Three lower bounds compared for a quadratic-plus-quartic potential in three dimensions

(a) A particle in three dimensions has H = −∇² + V with V = r⁴ + r²/2 (ħ²/2m = 1). E₀ is its lowest energy with angular momentum ℓ = 1. Bound E₀ by a solvable potential, by a factorization and by Temple's inequality.
(b) As in (a), with ℓ = 2.

Bounds are rounded outwards (lower ones down, upper ones up), and energy variances are rounded up. Gaps, percentages and ratios of misses come from the rounded numbers as printed.

(a) Writing ψ = rYf(r), with Y a spherical harmonic, makes f a radial function in 5 dimensions, with ∇²f = f″ + 4f′/r and weight r⁴.

The harmonic potential V₀ = 25r²/9 has levels eₙ = (5/3)(4n + 5). Since
  V − V₀ + 4/3 = r⁴ − 41r²/18 + 4/3 = (r² − 41/36)² + 47/1296 ≥ 0
min–max gives E₀ ≥ 25/3 − 4/3 = 7.

For real W(r), integrating ‖f′ + Wf‖² by parts gives H = A†A + U, with A = d/dr + W and U = V + div W − W², where div W = W′ + 4W/r (it is enough to treat f that vanish near r = 0). As A†A ≥ 0, E₀ ≥ inf U, and a number lies under U if the difference can be written with no negative term. With W = kr² + br + a, U = (1 − k²)r⁴ − 2bkr³ + (−2ak − b² + 1/2)r² + (6k − 2ab)r + 5b − a² + 4a/r, and inf U is largest near a = 0.244, b = 0.856 and k = 0.712. For W = 29r²/40 + 33r/40 + 21/80,
  div W = 87r/20 + 33/8 + 21/(20r) and W² = 841r⁴/1600 + 957r³/800 + 849r²/800 + 693r/1600 + 441/6400
  U = 759r⁴/1600 − 957r³/800 − 449r²/800 + 6267r/1600 + 25959/6400 + 21/(20r)
  r(U − 193/25) = 759r⁵/1600 − 957r⁴/800 − 449r³/800 + 6267r²/1600 − 23449r/6400 + 21/20 = (r − 3/4)²[(759/1600)r(r − 3/2)² + (3003/3200)(r − 7/5)² + 661r/128000 + 9949/640000] + (1/512)(r − 7/4)² + 3r/409600 + 53/81920 ≥ 0
so E₀ ≥ 193/25 = 7.72.

Let E₁ be the next level in this sector. The harmonic potential V₀ = 4r² has levels eₙ = 2(4n + 5). Since
  V − V₀ + 25/8 = r⁴ − 7r²/2 + 25/8 = (r² − 7/4)² + 1/16 ≥ 0
min–max gives E₁ ≥ 18 − 25/8 = 119/8. If E₁ ≥ ρ, then (H − E₀)(H − ρ) ≥ 0, so a state of mean energy η < ρ and variance σ² gives Temple's bounds η − σ²/(ρ − η) ≤ E₀ ≤ η.

For f = φ = e^(−r²), (H − 10)f = (r⁴ − 7r²/2)φ. Averaging over the normalized φ², ⟨rⁿ⁺²⟩/⟨rⁿ⟩ = (n + 5)/4, so ⟨r²⟩ = 5/4, ⟨r⁴⟩ = 35/16, ⟨r⁶⟩ = 315/64 and ⟨r⁸⟩ = 3465/256. Then
  (f, (H − 10)f) = ⟨r⁴ − 7r²/2⟩ = 35/16 − 35/8 = −35/16
  ‖(H − 10)f‖² = ⟨r⁸ − 7r⁶ + 49r⁴/4⟩ = 3465/256 − 2205/64 + 1715/64 = 1505/256
so η = 10 − 35/16 = 125/16 and σ² = 1505/256 − (35/16)² = 35/32. Thus E₀ ≥ 125/16 − (35/32)/(119/8 − 125/16) = 13845/1808 > 7.657.

So 7.720 ≤ E₀ ≤ 7.813, a gap of 1.2% of the height above the bottom of the well. Numerically (uncertified) E₀ ≈ 7.7592. On the same scale the lower bounds 7.000, 7.720 and 7.657 miss it by 9.8%, 0.51% and 1.3%, and the upper by 0.69%. Here the factorization comes 0.1022/0.0392 ≈ 2.6 times closer than Temple's inequality.

(b) Writing ψ = r²Yf(r), with Y a spherical harmonic, makes f a radial function in 7 dimensions, with ∇²f = f″ + 6f′/r and weight r⁶.

The harmonic potential V₀ = 4r² has levels eₙ = 2(4n + 7). Since
  V − V₀ + 49/16 = r⁴ − 7r²/2 + 49/16 = (r² − 7/4)² ≥ 0
min–max gives E₀ ≥ 14 − 49/16 = 175/16.

For real W(r), integrating ‖f′ + Wf‖² by parts gives H = A†A + U, with A = d/dr + W and U = V + div W − W², where div W = W′ + 6W/r (it is enough to treat f that vanish near r = 0). With W = kr² + br + a, U = (1 − k²)r⁴ − 2bkr³ + (−2ak − b² + 1/2)r² + (8k − 2ab)r + 7b − a² + 6a/r, and inf U is largest near a = 0.325, b = 0.846 and k = 0.744. For W = 3r²/4 + 5r/6 + 1/3,
  div W = 6r + 35/6 + 2/r and W² = 9r⁴/16 + 5r³/4 + 43r²/36 + 5r/9 + 1/9
  U = 7r⁴/16 − 5r³/4 − 25r²/36 + 49r/9 + 103/18 + 2/r
  r(U − 233/20) = 7r⁵/16 − 5r⁴/4 − 25r³/36 + 49r²/9 − 1067r/180 + 2 = (r − 8/5)²[(7/16)r(r − 4/5)² + (17/20)(r − 19/20)² + r/1800 + 6443/992000] + (5929/357120)(r − 2088/1925)² ≥ 0
so E₀ ≥ 233/20 = 11.65.

The harmonic potential V₀ = 25r²/4 has levels eₙ = (5/2)(4n + 7). Since
  V − V₀ + 529/64 = r⁴ − 23r²/4 + 529/64 = (r² − 23/8)² ≥ 0
min–max gives E₁ ≥ 55/2 − 529/64 = 1231/64 > 19.

For f = φ = e^(−7r²/6), (H − 49/3)f = (r⁴ − 89r²/18)φ. Averaging over the normalized φ², ⟨rⁿ⁺²⟩/⟨rⁿ⟩ = 3(n + 7)/14, so ⟨r²⟩ = 3/2, ⟨r⁴⟩ = 81/28, ⟨r⁶⟩ = 2673/392 and ⟨r⁸⟩ = 104247/5488. Then
  (f, (H − 49/3)f) = ⟨r⁴ − 89r²/18⟩ = 81/28 − 89/12 = −95/21
  ‖(H − 49/3)f‖² = ⟨r⁸ − 89r⁶/9 + 7921r⁴/324⟩ = 104247/5488 − 26433/392 + 7921/112 = 61157/2744
so η = 49/3 − 95/21 = 248/21 and σ² = 61157/2744 − (95/21)² < 1.83. Thus E₀ ≥ 248/21 − 1.83/(19 − 248/21) > 11.555.

So 11.650 ≤ E₀ ≤ 11.810, a gap of 1.4% of the height above the bottom of the well. Numerically (uncertified) E₀ ≈ 11.6801. On the same scale the lower bounds 10.937, 11.650 and 11.555 miss it by 6.4%, 0.26% and 1.1%, and the upper by 1.1%. Here the factorization comes 0.1251/0.0301 ≈ 4.2 times closer than Temple's inequality.